Slicing a planar region

(a) A particle is confined by hard walls to |x| < 1 and 0 < y < w, where w = 1/2 + x/8. Enclose the lowest eigenvalue E₀ of −∇².
(b) As in (a), with w = 1 + x/4.
(c) As in (a), with w = 3/2 + 3x/8.

Bounds are rounded outwards (lower ones down, upper ones up), and the constants 5.78 and 49/5 are rounded down. Gaps and percentages come from the rounded numbers as printed.

(a) As
  5/8 − w = 1/8 − x/8 = (1/8)(1 − x) ≥ 0
the region fits in a rectangle, and E₀ ≥ π²(1/4 + 64/25) = 281π²/100 > 27.7. The region's area is 1, so by Faber–Krahn, with the unit disc's level above 5.78, E₀ ≥ 5.78π = 289π/50 > 18.1.

Each vertical slice costs at least π²/w², and π² > 49/5. So for any f(x) > 0, E₀ ≥ inf U with U = 49/(5w²) − f″/f.

f = (1 − x)^(1/2) (1 + x) has −f″/f = −(3x − 5)/(4(1 + x)(x − 1)²), and
  (1 + x)(1 − x)²(4 + x)²(U − 32) = 676/5 − 1866x/5 + 2081x²/20 + 8049x³/20 − 224x⁴ − 32x⁵ = (x − 2/3)²[(1 + x)[(1 − x)(800/3 + 32x) + 1747/60] + 2727/425] + (21316/11475)(x + 101/146)² ≥ 0
so E₀ ≥ 32.

f = (1 − x²)e^(x/2) has −f″/f = −(7 + x)/(4(x − 1)), and
  (1 − x)(4 + x)²(U − 687/20) = 528/5 − 1672x/5 + 1221x²/5 + 173x³/5 = (x − 2/3)²(151/3 + 173x/5) + 240(x − 53/90)² ≥ 0
so E₀ ≥ 687/20 > 34.3.

The state g(x)√(2/w) sin(πy/w) has the energy ∫[g′² + π²g²/w² + (π²/3 + 1/4)g²w′²/w²] and the squared norm ∫g², if g(±1) = 0. For g = 2(1 + x)³(1 − x)w = 1 + 9x/4 + x²/2 − 2x³ − 3x⁴/2 − x⁵/4,
  ∫g′² = 81/8 − 52/3 + 147/20 + 102/7 + 25/72 = 4744/315
  ∫g²/w² = 8 + 32/3 − 16 + 32/7 + 8/9 = 512/63
  ∫g²w′²/w² = 1/8 + 1/6 − 1/4 + 1/14 + 1/72 = 8/63
  ∫g² = 2 + 97/24 − 47/10 + 11/28 + 13/18 + 1/88 = 8552/3465
so E₀ ≤ [4744/315 + 2/63 + π²(512/63 + 8/189)]/(8552/3465) < 38.8.

So 34.3 ≤ E₀ ≤ 38.8, a gap of 12% of E₀ itself. Numerically (uncertified) E₀ ≈ 38.43. On the same scale the lower bounds 27.7, 18.1, 32.0 and 34.3 miss it by 28%, 53%, 17% and 11%, and the upper by 0.96%.

(b) As
  5/4 − w = 1/4 − x/4 = (1/4)(1 − x) ≥ 0
the region fits in a rectangle, and E₀ ≥ π²(1/4 + 16/25) = 89π²/100 > 8.78. The region's area is 2, so by Faber–Krahn, with the unit disc's level above 5.78, E₀ ≥ 5.78π/2 = 289π/100 > 9.07.

f = (1 − x)(1 + x) has −f″/f = −2/((1 + x)(x − 1)), and
  (1 − x)(1 + x)(4 + x)²(U − 52/5) = 112/5 − 336x/5 + 6x²/5 + 416x³/5 + 52x⁴/5 = (x − 1/2)²[(1 + x)(416/5 + 52x/5) + 1] + 8(x − 2/5)² + 7/100 ≥ 0
so E₀ ≥ 52/5 = 10.4.

f = (1 − x²)e^(x/2) has −f″/f = −(7 + x)/(4(x − 1)), and
  (1 − x)(4 + x)²(U − 11) = 44/5 − 254x/5 + 323x²/4 + 45x³/4 = (x − 3/10)²(175/2 + 45x/4) + (37/40 + 11x/16) ≥ 0
so E₀ ≥ 11.

For g = (1 − x²)w = 1 + x/4 − x² − x³/4,
  ∫g′² = 1/8 + 29/12 + 9/40 = 83/30
  ∫g²/w² = 2 − 4/3 + 2/5 = 16/15
  ∫g²w′²/w² = 1/8 − 1/12 + 1/40 = 1/15
  ∫g² = 2 − 31/24 + 7/20 + 1/56 = 113/105
so E₀ ≤ [83/30 + 1/60 + π²(16/15 + 1/45)]/(113/105) < 12.58.

So 11.00 ≤ E₀ ≤ 12.58, a gap of 13% of E₀ itself. Numerically (uncertified) E₀ ≈ 12.342. On the same scale the lower bounds 8.78, 9.07, 10.40 and 11.00 miss it by 29%, 27%, 16% and 11%, and the upper by 1.9%.

(c) As
  15/8 − w = 3/8 − 3x/8 = (3/8)(1 − x) ≥ 0
the region fits in a rectangle, and E₀ ≥ π²(1/4 + 64/225) = 481π²/900 > 5.27. The region's area is 3, so by Faber–Krahn, with the unit disc's level above 5.78, E₀ ≥ 5.78π/3 = 289π/150 > 6.05.

f = (1 − x)(1 + x) has −f″/f = −2/((1 + x)(x − 1)), and
  (1 − x)(1 + x)(4 + x)²(U − 35/6) = 376/45 − 92x/3 + 1783x²/90 + 140x³/3 + 35x⁴/6 = (x − 1/3)²[(1 + x)(805/18 + 35x/6) + 733/90] + (67/27 − 421x/405) ≥ 0
so E₀ ≥ 35/6 > 5.83.

f = (1 − x²)e^(x/2) has −f″/f = −(7 + x)/(4(x − 1)), and
  (1 − x)(4 + x)²(U − 61/10) = 4/45 − 26x/9 + 929x²/20 + 127x³/20 = (845/36)(x − 4/65)² + x²(1034/45 + 127x/20) ≥ 0
so E₀ ≥ 61/10 = 6.1.

For g = (2/3 − 2x²/3)w = 1 + x/4 − x² − x³/4,
  ∫g′² = 1/8 + 29/12 + 9/40 = 83/30
  ∫g²/w² = 8/9 − 16/27 + 8/45 = 64/135
  ∫g²w′²/w² = 1/8 − 1/12 + 1/40 = 1/15
  ∫g² = 2 − 31/24 + 7/20 + 1/56 = 113/105
so E₀ ≤ [83/30 + 1/60 + π²(64/135 + 1/45)]/(113/105) < 7.14.

So 6.10 ≤ E₀ ≤ 7.14, a gap of 15% of E₀ itself. Numerically (uncertified) E₀ ≈ 7.040. On the same scale the lower bounds 5.27, 6.05, 5.83 and 6.10 miss it by 25%, 14%, 17% and 13%, and the upper by 1.4%.